Ising model on the checkerboard lattice, with J₁, J₂, J₃, W and h

The infinite checkerboard lattice consists of the integer points (x, y) with x + y odd, with metric R² = x² + y². Only symmetries that also keep the grid of points with x and y both even count. Each site has a spin σ = ±1, and H = Σ J σᵢσⱼ + Σ W σᵢσⱼσₖ − Σ h σᵢ, counting each pair once, with couplings labelled by symmetry class. W acts on every image of the right triangle (1,0), (0,1), (2,1) (2 per site).

class | R² | example | pairs per site
1 | 2 | (1,0) to (0,1) | 2
2 | 4 | (−1,0) to (1,0) | 1
3 | 8 | (−1,0) to (1,2) | 2

Bound the ground-state energy per site, E₀, for (J₁, J₂, J₃, W, h) = (3, 1, 1, 1, 18), (4, 4, 2, 2, 25), (20, 14, 3, 1, 5), (6, −2, 5, −3, 2) and (−12, 6, 4, 5, 19).

With spatial averages M = ⟨σ⟩, C = ⟨σᵢσⱼ⟩ and T = ⟨σᵢσⱼσₖ⟩, the energy per site is E = 2J₁C₁ + J₂C₂ + 2J₃C₃ + 2WT − hM. An inequality that holds in every state of a small cluster can be averaged over all the cluster's symmetry images. That makes it a linear constraint on these moments in any configuration, periodic or not. Below, a, b, c, … are the values on a cluster's sites, in order, and brackets give the classes of their pairs. Each step adds a constraint that the last optimum violates, and minimizes E again. The steps were picked from a wider search, with the final certificate known.

For (3, 1, 1, 1, 18), E = −18M + 6C₁ + C₂ + 2C₃ + 2T. Term by term, E ≥ −29 at the moments (M, C₁, C₂, C₃, T) = (1, −1, −1, −1, −1).
On the pair a (1,0), b (0,1) [in class 1], L₁ = ⟨(1−a)(1−b)⟩ = 1 − 2M + C₁ ≥ 0. It was −2 at the last optimum; now linear programming gives E ≥ −17 at (1, 1, −1, −1, −1).
On (−1,0), (1,2) [in class 3], L₂ = ⟨(1−a)(1−b)⟩ = 1 − 2M + C₃ ≥ 0. It was −2; now E ≥ −13 at (1, 1, −1, 1, −1).
On (−1,0), (1,0) [in class 2], L₃ = ⟨(1−a)(1−b)⟩ = 1 − 2M + C₂ ≥ 0. It was −2; now E ≥ −11 at (1, 1, 1, 1, −1).
On the right triangle a (1,0), b (0,1), c (2,1), add these lines, whose means follow the arrows:
  −(b + c) → −2M
  −(ab + ac) → −2C₁
  2abc → 2T
Over 2³ states the least sum is −2, so L₄ = 1 − M − C₁ + T ≥ 0. It was −2, but (1/3, −1/3, −1/3, −1/3, −1) still reaches −11.
On the square a (0,−1), b (−1,0), c (1,0), d (0,1) [ab, ac, bd, cd in class 1; ad, bc in 2], ⟨(a+b+c+d−1)²⟩ = 5 − 8M + 8C₁ + 4C₂ ≥ 1, as the sum is odd, so L₅ = 1 − 2M + 2C₁ + C₂ ≥ 0. It was −2/3; now E ≥ −31/3 at (1/3, −1/3, 1/3, −1/3, −1).
On the square a (1,0), b (0,1), c (2,1), d (1,2), add:
  ab + ac + bd + cd → 4C₁
  2(abc + abd + acd + bcd) → 8T
Over 2⁴ states the least sum is −4, so L₆ = 1 + C₁ + 2T ≥ 0. It was −4/3; now E ≥ −10 at (1/2, 0, 0, 0, −1/2).
On the centred square a (0,−1), b (2,−1), c (1,0), d (0,1), e (2,1), add:
  −3(a + b + d + e) − 4c → −16M
  ac + bc + cd + ce → 4C₁
  2(ad + be) → 4C₂
  2(ae + bd) → 4C₃
  2(abc + cde) → 4T
Over 2⁵ states the least sum is −8, so L₇ = 2 − 4M + C₁ + C₂ + C₃ + T ≥ 0. It was −1/2; now E ≥ −19/2 at (1/2, 0, 1/2, 0, −1/2).
The certificate is E + 19/2 = (45/8)L₁ + L₂ + (3/4)L₄ + (1/8)L₆ + L₇, in which no term is negative. From above, a search of periodic cells suggests σ = −1 only at (0,−1), (3,0), (0,1), (1,4), with periods (4,4), (4,−4) (16-site 2√2×2√2 cell). Per cell 16 of 32, 4 of 16 and 16 of 32 pairs are antiparallel, which matches the optimum, so E₀ = −19/2.
Relative to the ordering energy (a uniformly random configuration’s energy minus this one’s), 19/2, the gap went 205%, 79%, 37%, 16%, 16%, 8.8%, 5.3%, 0, and dropping one constraint reopens it to 58% (L₁), 16% (L₂), 16% (L₄), 1.8% (L₆) or 5.3% (L₇). For general couplings the multipliers are (4J₁ − 7J₂ − 12J₃ − 2W + 3h)/8 on L₁, 2J₃ − J₂ on L₂, (2W + h − 4J₁ − J₂ − 4J₃)/4 on L₄, (4J₁ − 3J₂ + 4J₃ + 6W − h)/8 on L₆ and J₂ on L₇. Varying h alone, the proof holds for 15 ≤ h ≤ 19. Below 15 the structure is beaten by σ = −1 only where y ≡ 0 mod 3 (6-site cell), with moments (1/3, −1/3, 1/3, −1/3, −1/3). Above 19 it is beaten by σ = −1 only where 2x − y ≡ 0 mod 5 (10-site √5×√5 cell), with moments (3/5, 1/5, 1/5, 1/5, −1/5).

For (4, 4, 2, 2, 25), E = −25M + 8C₁ + 4C₂ + 4C₃ + 4T. With L₁ to L₇, E ≥ −63/5 at (3/5, 1/5, 1/5, 1/5, −1/5).
The certificate is E + 63/5 = (22/5)L₁ + (1/5)L₂ + (1/5)L₃ + (1/5)L₄ + (19/5)L₇. Take σ = −1 only where 2x − y ≡ 0 mod 5 (10-site √5×√5 cell). Per cell 8 of 20, 4 of 10 and 8 of 20 pairs are antiparallel, which matches the optimum, so E₀ = −63/5.
Relative to the ordering energy, 63/5, dropping one constraint reopens the gap to 35% (L₁), 3.2% (L₂), 3.2% (L₃), 3.2% (L₄) or 15% (L₇). For general couplings the multipliers are (2J₁ − 4J₂ − 8J₃ − 2W + 2h)/5 on L₁, (6J₃ + h − 4J₁ − 2J₂ − 6W)/5 on L₂, (3J₂ + h − 4J₁ − 4J₃ − 6W)/5 on L₃, (4W + h − 4J₁ − 2J₂ − 4J₃)/5 on L₄ and (4J₁ + 2J₂ + 4J₃ + 6W − h)/5 on L₇. Varying h alone, the proof holds for 24 ≤ h ≤ 44. Below 24 the structure is beaten by σ = −1 only where y ≡ 0 mod 3 (6-site cell), with moments (1/3, −1/3, 1/3, −1/3, −1/3). Above 44 it is beaten by σ = +1 everywhere, with moments (1, 1, 1, 1, 1).

For (20, 14, 3, 1, 5), E = −5M + 40C₁ + 14C₂ + 6C₃ + 2T. With L₁ to L₇, E ≥ −55 at (−1, −1, −1, −1, 0).
On (−1,0), (1,0), (0,1) [ac, bc in 1; ab in 2], (a+b+c)² ≥ 1 gives L₈ = 1 + 2C₁ + C₂ ≥ 0. It was −2; now E ≥ −32 at (0, −1, 1, −1, 0).
On (0,−1), (1,0), (2,1) [ab, bc in 1; ac in 3], (a+b+c)² ≥ 1 gives L₉ = 1 + 2C₁ + C₃ ≥ 0. It was −2; now E ≥ −146/7 at (0, −1/7, −5/7, −5/7, −3/7).
On a (−1,0), b (1,0), c (0,1), d (1,2), add:
  −(a + c + d) → −3M
  ac + cd → 2C₁
  ab → C₂
  ad → C₃
  bcd → T
Over 2⁴ states the least sum is −2, so L₁₀ = 2 − 3M + 2C₁ + C₂ + C₃ + T ≥ 0. It was −1/7; now E ≥ −104/5 at (0, −1/5, −3/5, −3/5, −2/5).
On the sites of L₇, add:
  −(a + b + d + e) − 4c → −8M
  3(ac + bc + cd + ce) → 12C₁
  2(ad + be) → 4C₂
  2(ae + bd) → 4C₃
  2(abc + cde) → 4T
Over 2⁵ states the least sum is −8, so L₁₁ = 2 − 2M + 3C₁ + C₂ + C₃ + T ≥ 0. It was −1/5; now E ≥ −62/3 at (0, −1/3, −1/3, −1/3, −1/3).
The certificate is E + 62/3 = (11/6)L₅ + (2/3)L₆ + (23/2)L₈ + (16/3)L₉ + (2/3)L₁₁. Take σ = −1 only at (1,−2), (1,0), (0,1), (2,1), (1,2), (1,4), with periods (4,0), (2,6) (12-site cell). Per cell 16 of 24, 8 of 12 and 16 of 24 pairs are antiparallel, which matches the optimum, so E₀ = −62/3.
Relative to the ordering energy, 62/3, the gap went 166%, 55%, 0.92%, 0.65%, 0, and dropping one constraint reopens it to 3.5% (L₅), 6.5% (L₆), 108% (L₈), 45% (L₉) or 0.65% (L₁₁). As C₃ = −1/3 − (4/3)L₅ − (2/3)L₆ − (1/3)L₉ + (4/3)L₁₁, any configuration within ε of E₀ has −1/3 − ε ≤ C₃ ≤ −1/3 + 2ε.

For (6, −2, 5, −3, 2), E = −2M + 12C₁ − 2C₂ + 10C₃ − 6T. With L₁ to L₁₁, E ≥ −18 at (0, 0, 1, −1, 1).
On the sites of L₆, add:
  ab + ac + bd + cd → 4C₁
  −2(abc + abd + acd + bcd) → −8T
Over 2⁴ states the least sum is −4, so L₁₂ = 1 + C₁ − 2T ≥ 0. It was −1; now E ≥ −15 at (0, 0, 1, −1, 1/2).
On the sites of L₁₀, add:
  −(a + c + d) → −3M
  ac + cd → 2C₁
  −ab → −C₂
  ad → C₃
  −bcd → −T
Over 2⁴ states the least sum is −2, so L₁₃ = 2 − 3M + 2C₁ − C₂ + C₃ − T ≥ 0. It was −1/2; now E ≥ −44/3 at (−1/6, 0, 1, −1, 1/2).
On the sites of L₂, L₁₄ = ⟨(1+a)(1+b)⟩ = 1 + 2M + C₃ ≥ 0. It was −1/3; now E ≥ −14 at (0, 0, 1/2, −1, 1/2).
On a (−1,0), b (1,0), c (0,1), d (2,1), e (1,2), add:
  −c → −M
  bd + de → 2C₁
  −ab → −C₂
  ae → C₃
  −(bcd + bce + cde) → −3T
Over 2⁵ states the least sum is −2, so L₁₅ = 2 − M + 2C₁ − C₂ + C₃ − 3T ≥ 0. It was −1; now E ≥ −12 at (0, 0, 1, −1, 0).
The certificate is E + 12 = 4L₉ + 2L₁₅ + 4(1 + C₃). Take σ = −1 only at (1,0), (3,0), (0,1), (0,3), with periods (4,0), (0,4) (8-site 2×2 cell). Per cell 8 of 16, 0 of 8 and 16 of 16 pairs are antiparallel, which matches the optimum, so E₀ = −12.
Relative to the ordering energy, 12, the gap went 50%, 25%, 22%, 17%, 0, and dropping one constraint reopens it to 27% (L₉) or 17% (L₁₅). The simpler choice of σ = −1 only where y ≡ 0 mod 3 (6-site cell) has moments (1/3, −1/3, 1/3, −1/3, −1/3), so the certificate's nonzero terms are L₁₅ = 4/3 and 1 + C₃ = 2/3, and it lies 2·(4/3) + 4·(2/3) = 16/3 above the lower bound.

For (−12, 6, 4, 5, 19), E = −19M − 24C₁ + 6C₂ + 8C₃ + 10T. With L₁ to L₁₅, E ≥ −38 at (0, 1, −1, −1, 0).
On the sites of L₉, (a−b+c)² ≥ 1 gives L₁₆ = 1 − 2C₁ + C₃ ≥ 0. It was −2; now E ≥ −70/3 at (0, 1/3, −1, −1/3, −2/3).
On the sites of L₈, (a+b−c)² ≥ 1 gives L₁₇ = 1 − 2C₁ + C₂ ≥ 0. It was −2/3; now E ≥ −67/3 at (1/3, 1/3, −1/3, −1/3, −1/3).
On a (−2,−1), b (0,−1), c (2,−1), d (−1,0), e (1,0), f (−2,1), g (0,1), k (2,1), l (−1,2), m (1,2), add:
  −(a + c + d + e) − 2b − 3(f + k) − 4(l + m) → −20M
  −(dg + eg + gl + gm) − 3(ad + ce) − 4(df + ek) − 7(bd + be) → −32C₁
  4de + 2(af + ck + lm) → 10C₂
  6(bf + bk) + 2(dm + el) → 16C₃
  ab + bc − (dl + em) → 0, in a further class 2′, with R² = 4
  2(al + cm + fm + kl) − 4(dk + ef) → 0, in a further class 4, with R² = 10
  2fk − 2ac → 0, in a further class 5′, with R² = 16
  abd + bce + dfg + dfl + egk + ekm + fgl + gkm → 8T
Over 2¹⁰ states the least sum is −26, so L₁₈ = 13 − 10M − 16C₁ + 5C₂ + 8C₃ + 4T ≥ 0. It was −4/3; now E ≥ −43/2 at (1/2, 1/2, 0, 0, 0).
The certificate is E + 43/2 = (21/8)L₃ + (15/2)L₄ + 3L₁₆ + (1/4)L₁₇ + (5/8)L₁₈. Take σ = −1 only at (1,0), (0,1), (2,1), (1,2), with periods (4,4), (4,−4) (16-site 2√2×2√2 cell). Per cell 8 of 32, 8 of 16 and 16 of 32 pairs are antiparallel, which matches the optimum, so E₀ = −43/2.
Relative to the ordering energy, 43/2, the gap went 77%, 8.5%, 3.9%, 0, and dropping one constraint reopens it to 50% (L₄), 1.4% (L₁₆), 2.3% (L₁₇) or 3.9% (L₁₈). Dropping just L₃ costs nothing. The simpler choice of σ = −1 only where 2x − y ≡ 0, 1, 9, 10 mod 12 (12-site cell) has moments (1/3, 1/3, −1/3, −1/6, −1/3), so the certificate's nonzero term is L₁₆ = 1/6, and it lies 3·(1/6) = 1/2 above the lower bound.

The searches whose results were kept took 1 s.